Which solvable potential comes closest to a sum of two powers?

In the continuum in three dimensions, H = −∇² + V(r) (ħ = 1, mass ½), with V(r) = r³ + √r. With n radial nodes, bound the levels (n = 0, ℓ = 1), (n = 1, ℓ = 0), (n = 1, ℓ = 1) and (n = 2, ℓ = 0) by pointwise comparison with solvable potentials. Errors, in brackets, are relative to the kinetic energy.

Bounds are rounded outwards (lower ones down, upper ones up). Errors and the gap come from the printed numbers.

Let U be V plus the centrifugal term. If U − W ≥ c everywhere, min–max puts each level above c plus W's level, and U − W ≤ c puts it below. Each c is proved in interval arithmetic, for rounded parameters. Only some of the forms tried are listed. On each side the last is the best, leaving aside any that barely improves on a simpler one. Errors are measured from the middle of the node count's interval.

For n = 0, ℓ = 1, U = r³ + √r + 2/r², and a validated node count gives 7.287 < E < 7.288, with a kinetic energy near 3.83.
- The oscillator form, W = s(s − 1)/r² + b²r², has the level b(4n + 2s + 1). With s = 2 and b = 1.46: W = 2/r² + 2.1316r² and U − W ≥ −0.266, tightest at r ≈ 1.3. Adding 1.46·5 ≈ 7.300 gives E ≥ 7.03 (6.7%).
- From below, the search found no gain from moving s away from 2 in the oscillator form.
- The trigonometric Rosen–Morse form, W = s(s − 1)α²/sin²(αr) − bα cot(αr), has the level −b²/(2n + 2s)² + α²(n + s)² inside a wall at π/α. With α = 1.1, s = 2.47 and b = 3.98: W = 4.393389/sin²(1.1r) − 4.378 cot(1.1r) and U − W ≤ 0.755, tightest at r ≈ 0.80 and 1.6. Adding 2.717² − (3.98/4.94)² ≈ 6.733 gives E ≤ 7.49 (5.3%).
The gap is 12%. This is how far the two best curves lie from U:
r | 0.51 | 0.82 | 1.2 | 1.6 | 2.1
probability inside r | 2% | 15% | 50% | 84% | 98%
oscillator, below | 0.558 | 0.290 | 0.020 | 0.170 | 1.576
trigonometric Rosen–Morse, above | 0.772 | 0.001 | 0.103 | 0.006 | 1.627

For n = 1, ℓ = 0, U = r³ + √r, and a validated node count gives 10.621 < E < 10.622, with a kinetic energy near 5.82.
- Oscillator, with s = 1 and b = 1.55: W = 2.4025r² and U − W ≥ −0.807, tightest at r ≈ 1.5. Adding 1.55·7 ≈ 10.850 gives E ≥ 10.04 (10%).
- Trigonometric Rosen–Morse, with α = 1.2, s = 1.48 and b = 3.15: W = 1.022976/sin²(1.2r) − 3.78 cot(1.2r) and U − W ≤ 3.221, tightest at r ≈ 0.44 and 1.9. Adding 2.976² − (3.15/4.96)² ≈ 8.453 gives E ≤ 11.68 (18%).

For n = 1, ℓ = 1, U = r³ + √r + 2/r², and a validated node count gives 13.945 < E < 13.946, with a kinetic energy near 7.77.
- Oscillator, with s = 2 and b = 1.62: W = 2/r² + 2.6244r² and U − W ≥ −1.37, tightest at r ≈ 1.7. Adding 1.62·9 ≈ 14.580 gives E ≥ 13.21 (9.5%).
- Trigonometric Rosen–Morse, with α = 0.99, s = 2.58 and b = 5.99: W = 3.99527964/sin²(0.99r) − 5.9301 cot(0.99r) and U − W ≤ 2.63, tightest at r ≈ 0.66 and 2.1. Adding 3.5442² − (5.99/7.16)² ≈ 11.861 gives E ≤ 14.50 (7.1%).

For n = 2, ℓ = 0, U = r³ + √r, and a validated node count gives 17.566 < E < 17.567, with a kinetic energy near 9.94.
- Oscillator, with s = 1 and b = 1.68: W = 2.8224r² and U − W ≥ −1.972, tightest at r ≈ 1.8. Adding 1.68·11 ≈ 18.480 gives E ≥ 16.50 (11%).
- Trigonometric Rosen–Morse, with α = 1, s = 1.83 and b = 6.13: W = 1.5189/sin²(r) − 6.13 cot(r) and U − W ≤ 5.477, tightest at r ≈ 0.48 and 2.3. Adding 3.83² − (6.13/7.66)² ≈ 14.028 gives E ≤ 19.51 (20%).

By these comparisons, the step from (n = 0, ℓ = 1) up to (n = 1, ℓ = 0) is between 2.5 and 4.7, which proves their order.